Three charges, L = 1 with even parity, symmetric: a lower bound from the local energy, built term by term

Particles 1, 2 and 3 move with masses 1, 1 and 0.5 and charges −1, −1 and 4, and their centre of mass is at rest. The distances of 1 and 2 from 3 are a and b, and from each other u. Throughout, ∇² stands for Σ∇ᵢ²/mᵢ and ∇f·∇g for Σ∇ᵢf·∇ᵢg/mᵢ, summed over the moving particles. E is the lowest level with orbital angular momentum 1 and even parity whose spatial wave function is symmetric in 1 and 2. In units with ħ = 1, in which the Coulomb energy of unit charges at unit distance is 1,
  H = −∇²/2 + V, with V = −4/a − 4/b + 1/u.
A large variational calculation gives E ≈ −0.893783 (computed), and the continuum for this symmetry starts at −2/3 (the symmetry rules out s orbitals). The task is to prove a lower bound without a basis set.

Use Hylleraas's coordinates s = a + b, t = a − b and u. Let p = ab, and let c = (a² + b² − u²)/(2ab) be the cosine of the angle at 3. So V = 1/u − 4s/p, and the configurations are |t| ≤ u ≤ s. The Cartesian coordinates x₁, y₁, x₂, y₂ are measured from 3. The lowest state with angular momentum 0 about the z axis is unique and has no nodes beyond those that its symmetry forces, so it is χ times a function of s, t and u that is even in t, where χ = (x₁y₂ − y₁x₂)st. As ∇²χ = 0, ∇²(χf) = χΔf, where Δf = ∇²f + 2∇χ·∇f/χ. Then
  |∇s|² = 6 + 4c, |∇t|² = 6 − 4c, |∇u|² = 2, ∇s·∇t = 0, ∇s·∇u = s(1 − c)/u, ∇t·∇u = t(1 + c)/u, Δs = 12/s + 12s/p + 8c/s, Δt = 12/t − 12t/p − 8c/t, Δu = 12/u.

The local energy of φ = χ exp(−S) is
  W = Hφ/φ = V + ΔS/2 − |∇S|²/2.
For any state ψ of this form, integration by parts gives ⟨ψ|H − W|ψ⟩ = ∫|∇ψ − ψ∇φ/φ|²/2 ≥ 0, so E ≥ inf W (Barta's inequality). Here S must be finite inside the region. It may have cusps, but no kink across a surface, which would add a delta function to W. W is concave in the coefficients of S, so optimizing them is a convex problem with one constraint for each configuration, and only a few constraints are active. Adding a multiple of f to S changes W at the rate Δf/2 − ∇S·∇f. It can raise the best bound by at most its coefficient times the sum of these rates, weighted by the active constraints' Lagrange multipliers. Limits are for ε → 0⁺. Where W diverges, the constraint is that its leading coefficient is not negative, and the rates are those of that coefficient. The rates use the printed coefficients. Multipliers and optimized values are only computed. The multipliers add up to 1, apart from those where W diverges, and negligible ones are left out. “Proved” means that W ≥ the bound, with its denominators cleared, was verified rigorously for all configurations by Bernstein subdivision. Proved bounds are rounded down, and the gaps and their percentages come from the bounds and E as printed.

Start with S = αs + βu, for which
  W = 6α/s + (6β + 1)/u − 3α² − β² − αβs(1 − c)/u + 2(3α − 2)s/p + 4αc/s − 2α²c.
With β = 0 and α = 0.67, E ≥ −2.25 is proved, which leaves a gap of 1.4 to the computed E.
At the optimum, the active constraints are:
  (1) s = 2/ε, t = 1/ε, u = 1/ε (both far away, in line on the same side of 3): W → −5α² − β², multiplier 1
  (2) s = 10 + ε, t = 10, u = 10 (particle 2 at 3, in line on the same side of 3): εW → 12α − 8, multiplier 0.56

Each new term comes from a scan of simple ones, with constants sized from the variational wave function. Every candidate in turn is added, with all the coefficients roughly optimized, and one is picked by how much of the gap it closes, with a penalty for a long Δf. The other candidates shown are sampled afterwards, favouring those that gain, but leaving out any that beat it or nearly tie. Pairs of the candidates shown are tried too, though some may be skipped. A pair is kept only if it looks clearly better than those tried that include the term picked and have no tiny coefficient. The search also tries dropping a term that it added earlier, or changing any constant in it. These tries are reported only when they are adopted.

Round 1. About 100 candidates are tried for a term γf, including these:
  f = st²/(s² + t²), Δf = 4(3s² − t²)(s⁶ − 17s⁴t² + 4s⁴u² − 17s²t⁴ + t⁶ + 4t⁴u²)/(s(s² + t²)³(s² − t²)).
  f = u³/(5 + s)², Δf = 48u/(5 + s)² + 12su(c − 1)/(5 + s)³ − 8u³(3 + 2c)/(s(5 + s)³) − 24su³/(p(5 + s)³) + 12u³(3 + 2c)/(5 + s)⁴.
  f = su²/(500 + s² + t²).
  f = ln(5 + a) + ln(5 + b), Δf = 12/(a(5 + a)) + 2(3 + 2c)/(s(5 + a)) + 2(3 − 2c)/(t(5 + a)) − 3/(5 + a)² + 12/(b(5 + b)) + 2(3 + 2c)/(s(5 + b)) + 2(2c − 3)/(t(5 + b)) − 3/(5 + b)².
  f = t²/u, Δf = −4t²(3 + c)/u³ + 12(3 − 2c)/u − 24t²/(up).
  f = t²/(5 + s)², Δf = 12(3 − 2c)/(5 + s)² − 24t²/(p(5 + s)²) − 8t²(3 + 2c)/(s(5 + s)³) − 24st²/(p(5 + s)³) + 12t²(3 + 2c)/(5 + s)⁴.
With all the coefficients optimized again:
  f | rates at (1), (2) | weighted sum | best γ | bound
  st²/(s² + t²) | 0.80, −6 | −2.6 | −0.088 | −2.04
  u³/(5 + s)² | 1.7, −7.1 | −2.3 | no gain (meaning under about 1% of what is left to gain)
  su²/(500 + s² + t²) | 0.80, 1.7 | 1.8 | no gain
  ln(5 + a) + ln(5 + b) | 0, 2.4 | 1.3 | 4.2 | −1.01
  t²/u | 0, −24 | −13 | −0.052 | −1.71
  t²/(5 + s)² | 0, −1.8 | −1.0 | no gain
Keep ln(5 + a) + ln(5 + b), so that S = αs + βu + γ(ln(5 + a) + ln(5 + b)).
With γ = 4.2, β = 0.2 and α = 0.06, E ≥ −1.008 is proved, which leaves a gap of 0.11.
At the optimum, the active constraint is:
  (1) s = 12.8, t = 8.1, u = 9.8 (68° apart as seen from 3): multiplier 1

Round 2. About 100 candidates are tried for a term δf, including these:
  f = ln(200 + t²), Δf = 12(3 − 2c)/(200 + t²) − 24t²/(p(200 + t²)) + 8t²(2c − 3)/(200 + t²)².
  f = t²/(10 + u), Δf = 12(3 − 2c)/(10 + u) − 24t²/(p(10 + u)) − 4t²(4 + c)/(u(10 + u)²) + 4t²/(10 + u)³.
  f = su, Δf = 2s(7 − c)/u + 4u(3 + 2c)/s + 12su/p. It makes ε²W → −δ² at s = 1/ε + 10, t = 0, u = 10, so δ = 0.
  f = t²/u.
  f = t²/(10 + s), Δf = 12(3 − 2c)/(10 + s) − 24t²/(p(10 + s)) − 4t²(3 + 2c)/(s(10 + s)²) − 12st²/(p(10 + s)²) + 4t²(3 + 2c)/(10 + s)³.
  f = t²/(50 + s)³, Δf = 12(3 − 2c)/(50 + s)³ − 24t²/(p(50 + s)³) − 12t²(3 + 2c)/(s(50 + s)⁴) − 36st²/(p(50 + s)⁴) + 24t²(3 + 2c)/(50 + s)⁵.
  f = t²u/s², Δf = 4t²(3 + 2c)/(s²u) + 12u(3 − 2c)/s² + 4t²u(3 + 2c)/s⁴ − 48t²u/(s²p).
With all the coefficients optimized again:
  f | rate at (1) | best δ | bound
  ln(200 + t²) | −0.051 | −0.58 | −0.980
  t²/(10 + u) | −0.61 | −0.11 | −0.949
  t²/u | −1.2 | −0.035 | −0.971
  t²/(10 + s) | −0.45 | −0.087 | −0.975
  t²/(50 + s)³ | −0.000042 | −600 | −0.985
  t²u/s² | −0.042 | no gain
Keep t²/(10 + u), so that S = αs + βu + γ(ln(5 + a) + ln(5 + b)) + δt²/(10 + u).
With δ = −0.11, γ = 1.8, β = 0.15 and α = 0.31, E ≥ −0.951 is proved, which leaves a gap of 0.057.
At the optimum, the active constraints are:
  (1) s = 12.3, t = 6.7, u = 9.1 (73° apart as seen from 3): multiplier 1
  (2) s = ε + ε², t = ε, u = ε (both at 3, in line on the same side of 3): ε²W → 12α + 2.4γ − 8, multiplier 0.018

Round 3. About 90 candidates are tried for a term ηf, including these:
  f = ln(300 + u²), Δf = 28/(300 + u²) − 8u²/(300 + u²)².
  f = ln(3 + u), Δf = 12/(u(3 + u)) − 2/(3 + u)².
  f = u²/(50 + s²), Δf = 28/(50 + s²) + 8s²(c − 1)/(50 + s²)² − 12u²(3 + 2c)/(50 + s²)² − 24s²u²/(p(50 + s²)²) + 16s²u²(3 + 2c)/(50 + s²)³.
  f = ln(30 + u²), Δf = 28/(30 + u²) − 8u²/(30 + u²)².
  f = t⁴/s³, Δf = 40t²(3 − 2c)/s³ + 12t⁴(3 + 2c)/s⁵ − 84t⁴/(s³p).
  f = u²/(5 + s), Δf = 28/(5 + s) + 4s(c − 1)/(5 + s)² − 4u²(3 + 2c)/(s(5 + s)²) − 12su²/(p(5 + s)²) + 4u²(3 + 2c)/(5 + s)³.
The rates are left out, because not all their weighted sums are reliable.
With all the coefficients optimized again:
  f | best η | bound
  ln(300 + u²) | 5.5 | −0.934
  ln(3 + u) | −0.75 | −0.945
  u²/(50 + s²) | 0.30 | −0.940
  ln(30 + u²) | −0.34 | −0.947
  t⁴/s³ | −0.0038 | −0.947
  u²/(5 + s) | 0.063 | −0.937
Keep ln(300 + u²), so that S = αs + βu + γ(ln(5 + a) + ln(5 + b)) + δt²/(10 + u) + η ln(300 + u²).
With η = 5.5, δ = −0.11, γ = 1.9, β = −0.134 and α = 0.29, E ≥ −0.935 is proved, which leaves a gap of 0.041.
At the optimum, the active constraints are:
  (1) s = 14.3, t = 8.7, u = 11.3 (79° apart as seen from 3): multiplier 0.81
  (2) s = 9.5, t = 3.9, u = 5.7 (57° apart as seen from 3): multiplier 0.19
  (3) s = ε + ε², t = ε, u = ε (both at 3, in line on the same side of 3): ε²W → 12α + 2.4γ − 8, multiplier 0.017

Round 4. About 90 candidates are tried for a term ζf, including these:
  f = t²/(5 + s), Δf = 12(3 − 2c)/(5 + s) − 24t²/(p(5 + s)) − 4t²(3 + 2c)/(s(5 + s)²) − 12st²/(p(5 + s)²) + 4t²(3 + 2c)/(5 + s)³.
  f = ln(10 + s), Δf = 4(3 + 2c)/(s(10 + s)) + 12s/(p(10 + s)) − 2(3 + 2c)/(10 + s)².
  f = ln(5 + s), Δf = 4(3 + 2c)/(s(5 + s)) + 12s/(p(5 + s)) − 2(3 + 2c)/(5 + s)².
  f = su²/(500 + s² + t²).
  f = s²/(50 + s), Δf = 12(3 + 2c)/(50 + s) + 24s²/(p(50 + s)) − 12s(3 + 2c)/(50 + s)² − 12s³/(p(50 + s)²) + 4s²(3 + 2c)/(50 + s)³.
With all the coefficients optimized again:
  f | rates at (1), (2), (3) | weighted sum | best ζ | bound
  t²/(5 + s) | 0.049, 0.34, 0 | 0.10 | 0.093 | −0.926
  ln(10 + s) | −0.015, −0.020, 1.2 | 0.0045 | 3.3 | −0.919
  ln(5 + s) | −0.020, −0.031, 2.4 | 0.019 | 1.5 | −0.913
  su²/(500 + s² + t²) | −0.070, 0.13, 0 | −0.032 | −0.052 | −0.932
  s²/(50 + s) | −0.023, 0.046, 0 | −0.0099 | −0.26 | −0.933
Keep ln(5 + s), so that S = αs + βu + γ(ln(5 + a) + ln(5 + b)) + δt²/(10 + u) + η ln(300 + u²) + ζ ln(5 + s).
With ζ = 1.5, η = 5, δ = −0.18, γ = 0.06, β = −0.11 and α = 0.386, E ≥ −0.9136 is proved, which leaves a gap of 0.020.
At the optimum, the active constraints are:
  (1) s = 13.7, t = 8.2, u = 10.9 (82° apart as seen from 3): multiplier 0.76
  (2) s = 10.4, t = 1.9, u = 5.3 (58° apart as seen from 3): multiplier 0.24
  (3) s = 4.3 + ε, t = 4.3, u = 4.3 (particle 2 at 3, in line on the same side of 3): εW → 12α + 2.4γ − 1032δ/143 + 40ζ/31 − 8, multiplier 0.021

Round 5. The term ln(5 + a) + ln(5 + b) now adds little, as the others alone can reach −0.9131.
Drop it, so that S = αs + βu + δt²/(10 + u) + η ln(300 + u²) + ζ ln(5 + s).
With ζ = 1.6, η = 5, δ = −0.18, β = −0.11 and α = 0.387, E ≥ −0.9136 is proved, which leaves a gap of 0.020.
At the optimum, the active constraints are:
  (1) s = 13.7, t = 8.3, u = 11 (83° apart as seen from 3): multiplier 0.71
  (2) s = 10.7, t = 1.8, u = 5.5 (59° apart as seen from 3): multiplier 0.29
  (3) s = 5 + ε, t = 5, u = 5 (particle 2 at 3, in line on the same side of 3): εW → 12α − 8δ + 6ζ/5 − 8, multiplier 0.025

Round 6. About 80 candidates are tried for a term γf, including these:
  f = su. It makes ε²W → −γ² at s = 1/ε + 10, t = 0, u = 10, so γ = 0.
  f = a²/(2 + a) + b²/(2 + b).
  f = t²/(5 + s)².
  f = t²/(s + u), Δf = 4(3s³u − 5s²t² − 45st²u + 12su³ + t⁴ + 4t²u²)/(su(s + u)(s² − t²)).
  f = t²/(5 + s).
  f = ln(100 + s² + t²), Δf = 32(525 + 4s² + 4t² + u²)/(100 + s² + t²)².
With all the coefficients optimized again:
  f | rates at (1), (2), (3) | weighted sum | best γ | bound
  a²/(2 + a) + b²/(2 + b) | 0.071, −0.76, 0 | −0.17 | −0.024 | −0.9112
  t²/(5 + s)² | 0.0091, 0.047, −1.8 | −0.025 | −0.15 | −0.9114
  t²/(s + u) | 0.019, 0.68, −15 | −0.16 | −0.025 | −0.9110
  t²/(5 + s) | 0.029, 0.71, −15 | −0.15 | −0.015 | −0.9122
  ln(100 + s² + t²) | −0.011, −0.044, 0 | −0.021 | −0.18 | −0.9100
Keep ln(100 + s² + t²), so that S = αs + βu + δt²/(10 + u) + η ln(300 + u²) + ζ ln(5 + s) + γ ln(100 + s² + t²).
With γ = −0.18, ζ = 1.5, η = 5.3, δ = −0.17, β = −0.124 and α = 0.404, E ≥ −0.9106 is proved, which leaves a gap of 0.017.
At the optimum, the active constraints are:
  (1) s = 13.3, t = 8.1, u = 10.7 (83° apart as seen from 3): multiplier 0.75
  (2) s = 9.6, t = 3.1, u = 5.7 (64° apart as seen from 3): multiplier 0.22
  (3) s = 1.063/ε, t = 0.06/ε, u = 0.063/ε (both far away, 2° apart as seen from 3): multiplier 0.03
  (4) s = 5 + ε, t = 5, u = 5 (particle 2 at 3, in line on the same side of 3): εW → 12α − 8δ + 6ζ/5 − 8, multiplier 0.0098

Round 7. About 80 candidates are tried for a term κf, including these:
  f = u³/(10 + s)², Δf = 48u/(10 + s)² + 12su(c − 1)/(10 + s)³ − 8u³(3 + 2c)/(s(10 + s)³) − 24su³/(p(10 + s)³) + 12u³(3 + 2c)/(10 + s)⁴.
  f = ln(3 + s − u), Δf = 4(3 + 2c)/(s(3 + s − u)) − 12/(u(3 + s − u)) + 12s/(p(3 + s − u)) − 4(2 + c)/(3 + s − u)² + 2s(1 − c)/(u(3 + s − u)²).
  f = t²/(200 + t²), Δf = 12(3 − 2c)/(200 + t²) − 24t²/(p(200 + t²)) + 28t²(2c − 3)/(200 + t²)² + 24t⁴/(p(200 + t²)²) + 16t⁴(3 − 2c)/(200 + t²)³.
  f = ln(200 + t²).
  f = t²/(5 + s).
With all the coefficients optimized again:
  f | rates at (1), (2), (3), (4) | weighted sum | best κ | bound
  u³/(10 + s)² | 0.0023, 0.24, 0.0075, −0.89 | 0.046 | 0.012 | −0.9095
  ln(3 + s − u) | −0.049, −0.20, 0, 4 | −0.042 | −0.012 | −0.9097
  t²/(200 + t²) | −0.020, 0.036, 0, −0.47 | −0.012 | −0.26 | −0.9079
  ln(200 + t²) | −0.016, 0.039, 0, −0.53 | −0.0086 | −0.47 | −0.9063
  t²/(5 + s) | −0.034, 0.63, 0.080, −15 | −0.032 | no gain
Keep ln(200 + t²), so that S = αs + βu + δt²/(10 + u) + η ln(300 + u²) + ζ ln(5 + s) + γ ln(100 + s² + t²) + κ ln(200 + t²).
With κ = −0.47, γ = −0.25, ζ = 1.5, η = 5.6, δ = −0.129, β = −0.127 and α = 0.41, E ≥ −0.9066 is proved, which leaves a gap of 0.013.

In all, S = 0.41s − 0.127u − 0.129t²/(10 + u) + 5.6 ln(300 + u²) + 1.5 ln(5 + s) − 0.25 ln(100 + s² + t²) − 0.47 ln(200 + t²)
gives E ≥ −0.9066. The gap is 0.95% of the first one, and 5.6% of the binding energy. Optimized, all the terms give −0.9063, and leaving out one that was added earlier would give:
  without t²/(10 + u): −2.22
  without ln(300 + u²): −0.923
  without ln(5 + s): −2.22
  without ln(100 + s² + t²): −0.9107